Band minimum with Rashba spin–orbit coupling, in a square lattice with plane group p4

A spin-½ particle in the infinite plane has H = p² + 0.3 p₁σy − 0.3 p₂σx + V, where p₁ and p₂ are the components of −i∇ along ∇x and across it (on the side of ∇y), and

V = −0.5 C₁ − 0.6 C₂ − 0.2 C₃
C₁ = cos x + cos y
C₂ = cos x cos y
C₃ = cos(2x − y) + cos(x + 2y)

Lengths are in units of a/2π and energies of (2πħ/a)²/2m, for a square of side a. Reciprocal vectors G = (h, j) have integer entries, and |G|² = h² + j². Bound its least energy E₁ over all Bloch vectors.

Bounds are rounded outwards (lower ones down, upper ones up), and squared distances are rounded up. Percentages come from the printed numbers.

Term by term, V ≥ v = −(0.5×2 + 0.6×1 + 0.2×2) = −2. First bound E₀, the least energy of p² + V, whose eigenfunction is positive and so fully symmetric.

function | t = p² | mean square
f₁ = 1 | 0 | 1
f₂ = cos x + cos y | 1 | 1
f₃ = cos x cos y | 2 | 1/4
f₄ = cos 2x + cos 2y | 4 | 1
f₅ = cos(2x + y) + cos(x − 2y) | 5 | 1
f₆ = cos(2x − y) + cos(x + 2y) | 5 | 1
f₇ = cos 2x cos 2y | 8 | 1/4
f₈ = cos(3x − y) + cos(x + 3y) | 10 | 1

C₁f₁ = f₂
C₂f₁ = f₃
C₃f₁ = f₆
Vf₁ = −0.5 f₂ − 0.6 f₃ − 0.2 f₆
C₁f₂ = f₁ + 2 f₃ + (1/2) f₄
C₂f₂ = (1/2) f₂ + (1/4) f₅ + (1/4) f₆
C₃f₂ = f₃ + (1/2) f₄ + f₇ + (1/2) f₈
Vf₂ = −0.5 f₁ − 0.3 f₂ − 1.2 f₃ − 0.35 f₄ − 0.15 f₅ − 0.15 f₆ − 0.2 f₇ − 0.1 f₈

Orthogonal to f₁ and f₂, p² + V ≥ t + v ≥ 2 − 2 = 0. So E = −0.749 is a lower bound if the Schur complement of p² + V − E on f₁ and f₂ is nonnegative. Each other function lowers that by at most the product of its couplings over t + v − E, which leaves [[a, b], [b, c]], with
a = 0.749 − 0.09/0.749 − 0.04/3.749 ≥ 0.6181
c = 1.449 − 0.36/0.749 − 0.1225/2.749 − 0.045/3.749 − 0.01/6.749 − 0.01/8.749 ≥ 0.9091
|b| = |−0.5 − 0.18/0.749 − 0.03/3.749| ≤ 0.7484
As a > 0 and ac ≥ b², E₀ ≥ −0.749. From above, f₁ + u f₂ has energy (−u + 0.7 u²)/(1 + u²), and u = 0.52 gives E₀ ≤ −0.260. More functions give −0.43253 ≤ E₀ ≤ −0.43252.

Without V the least energy is min [p² − 0.3 |p|] = −0.0225, so E₁ ≥ −2.0225. Multiplying the minimizing spinor plane wave by that eigenfunction gives E₁ ≤ E₀ − 0.0225 ≤ −0.4550. Completing squares, H = (p₁ + 0.15σy)² + (p₂ − 0.15σx)² − 0.045 + V. A gauge field, even a matrix one, can't bring the kinetic energy below that of the spinor's modulus, so this diamagnetic inequality gives E₁ ≥ E₀ − 0.045 ≥ −0.4776. Or give a share s of p² to the spin terms and the rest to V, and add the two parts' least energies. These rows include the best of s = 0.1, 0.2, …, 0.9:

s | spin part ≥ | lattice part ≥ | E₁ ≥
0.2 | −0.1125 | −0.5370 | −0.6495
0.4 | −0.0563 | −0.6795 | −0.7358

V's symmetries, with the spin turned to match, and time reversal leave 1/4 of the zone, a triangle with corners Γ = (0, 0), M = (1/2, 1/2) and M′ = (1/2, −1/2). Keep 138 spinor waves, and use H ≥ p² − 0.3 |p| − 2 on the rest, with |p| ≥ |G| − max |k|, in a Schur complement at energy 0.5, to get a lower matrix. Cut the domain into cells, and let μ be the lower matrix's least eigenvalue at k, which is at most the lowest band there. For any point c, μ − |k − c|² is concave in k, so its least value at the corners bounds the whole cell. With rounded entries, eight triangles give E₁ ≥ −0.4930:

corners | μ there | c | squared distance to c | least difference
Γ, (1/4, 0), (1/4, −1/4) | −0.4622, −0.4658, −0.4590 | (0.13, −0.11) | 0.0290, 0.0265, 0.0340 | −0.4930
Γ, (1/4, 1/4), (1/4, 0) | −0.4622, −0.4590, −0.4658 | (0.13, 0.11) | 0.0290, 0.0340, 0.0265 | −0.4930
(1/4, −1/4), (1/2, −1/4), M′ | −0.4590, −0.4405, −0.4169 | (0.34, −0.33) | 0.0145, 0.0320, 0.0545 | −0.4735
(1/4, −1/4), (1/2, 0), (1/2, −1/4) | −0.4590, −0.4390, −0.4405 | (0.36, −0.14) | 0.0242, 0.0392, 0.0317 | −0.4832
(1/4, 0), (1/4, 1/4), (1/2, 0) | −0.4658, −0.4590, −0.4390 | (0.32, 0.11) | 0.0170, 0.0245, 0.0445 | −0.4835
(1/4, 0), (1/2, 0), (1/4, −1/4) | −0.4658, −0.4390, −0.4590 | (0.32, −0.11) | 0.0170, 0.0445, 0.0245 | −0.4835
(1/4, 1/4), (1/2, 1/4), (1/2, 0) | −0.4590, −0.4405, −0.4390 | (0.36, 0.14) | 0.0242, 0.0317, 0.0392 | −0.4832
(1/4, 1/4), M, (1/2, 1/4) | −0.4590, −0.4169, −0.4405 | (0.34, 0.33) | 0.0145, 0.0545, 0.0320 | −0.4735

Ritz's value at about (0.113, −0.112), found by the bisection below, gives E₁ ≤ −0.469773. The slack is the distance to the best upper bound, as a share of E₀ − E₁ ≈ 0.0373. Now bisect the worst cell repeatedly, each half keeping its parent's bound if that is better. Here the corner values and distances aren't rounded.

method | E₁ ≥ | slack | time
diamagnetic | −0.4776 | 21% | –
sharing, s = 0.2 | −0.6495 | 482% | –
one triangle | −0.6689 | 534% | 19 ms
eight triangles | −0.4921 | 60% | 0.2 s
30 triangles | −0.4731 | 8.9% | 1.0 s
120 triangles | −0.469863 | 0.24% | 3.6 s
500 triangles | −0.469774 | 0.0027% | 16 s

So −0.469774 ≤ E₁ ≤ −0.469773. At Γ the band is at least −0.4622, so the minimum isn't there. The spin terms gain between 1.65 and 1.66 times what they do without V. At other couplings:

spin–orbit terms times | E₀ − E₁ | without V | a near-best k
0.5 | [0.0092, 0.0093] | 0.0056 | (0.06, −0.05)
1 | [0.0372, 0.0373] | 0.0225 | (0.11, −0.11)
1.5 | [0.0844, 0.0845] | 0.0506 | (0.18, −0.18)